Building the Kantorovich potential of three electrons on 6 sites of a Lieb lattice

A finite lattice model has three electrons, at most one per site. The sites are A (0,0), B (1,0), C (0,1), D (0,2), E (1,2), F (0,3):

  A B
  C
  D E
  F

The Coulomb pair energy 60/r is rounded to w = 60, 42, 30, 27, 20, 19 at squared distances r² = 1, 2, 4, 5, 9, 10. The mean occupations are ρ = A 0.3, B 0.5, C 0.4, D 0.5, E 0.7, F 0.6. A plan is a mixture of configurations (lists of occupied sites) with these means, and V is the least mean repulsion of any plan. No quantum state with these occupations has less.

The pair energies are
   B  C  D  E  F
A 60 60 30 27 20
B    42 27 30 19
C       60 42 30
D          60 60
E             42

Given any potential u on the sites, call a configuration's repulsion minus its sum of u its net energy. If c is the lowest of the 20 net energies, averaging gives V ≥ c + Σ u_i ρ_i. Start from the Fermi–Amaldi potential, 2/3 of Σ_{j≠i} w_ij ρ_j, rounded: u = A 67, B 54, C 78, D 83, E 63, F 58. The lowest are AEF, BCF, with c = 89 − 67 − 63 − 58 = −99, so V ≥ −99 + 198.7 = 99.7.

If every lowest configuration has at most k electrons in a set S, but ρ(S) > k, raising u on S by δ gains δ(ρ(S) − k), until a fuller configuration ties. Each step scans many sets for an S with a large gain. It lists the configurations that are lowest, then one that ties with them soonest and its present net energy.
1. S = BE has ρ = 1.2 but gets 1 from AEF, BCF. BEF has 2 there, at 91 − 54 − 63 − 58 = −84, so δ = 15. Now u = (67, 69, 78, 83, 78, 58), c = −114, V ≥ 102.7.
2. S = CDEF has ρ = 2.2 but gets 2 from AEF, BCF, BEF. CEF has 3 there, at 114 − 78 − 78 − 58 = −100, so δ = 14. Now u = (67, 69, 92, 97, 92, 72), c = −142, V ≥ 105.5.
3. S = DF has ρ = 1.1 but gets 1 from AEF, BCF, BEF, CEF. BDF has 2 there, at 106 − 69 − 97 − 72 = −132, so δ = 10. Now u = (67, 69, 92, 107, 92, 82), c = −152, V ≥ 106.5.
4. S = ACD has ρ = 1.2 but gets at most 1 from AEF, BCF, BDF, BEF, CEF. ADE has 2 there, at 117 − 67 − 107 − 92 = −149, so δ = 3. Now u = (70, 69, 95, 110, 92, 82), c = −155, V ≥ 107.1.
5. S = BE has ρ = 1.2 but gets 1 from ADE, AEF, BCF, BDF, CEF. BDE has 2 there, at 117 − 69 − 110 − 92 = −154, so δ = 1. Now u = (70, 70, 95, 110, 93, 82), c = −156, V ≥ 107.3.

The lowest configurations can now be mixed into ρ, and such a plan attains the bound:
probability | configuration | repulsion | sum of u
0.2 | ADE | 30 + 27 + 60 = 117 | 273
0.2 | BCF | 42 + 19 + 30 = 91 | 247
0.2 | BDE | 27 + 30 + 60 = 117 | 273
0.2 | CEF | 42 + 30 + 42 = 114 | 270
0.1 | AEF | 27 + 20 + 42 = 89 | 245
0.1 | BDF | 27 + 19 + 60 = 106 | 262
Hence V = 0.2·117 + 0.2·91 + 0.2·117 + 0.2·114 + 0.1·89 + 0.1·106 = 107.3, which is 41.62 below the mean field, Σ_{i<j} w_ij ρ_i ρ_j = 148.92. Relative to that 41.62, the gap was 18% initially, 11% after step 1, 1.9% after step 3 and 0.48% after step 4.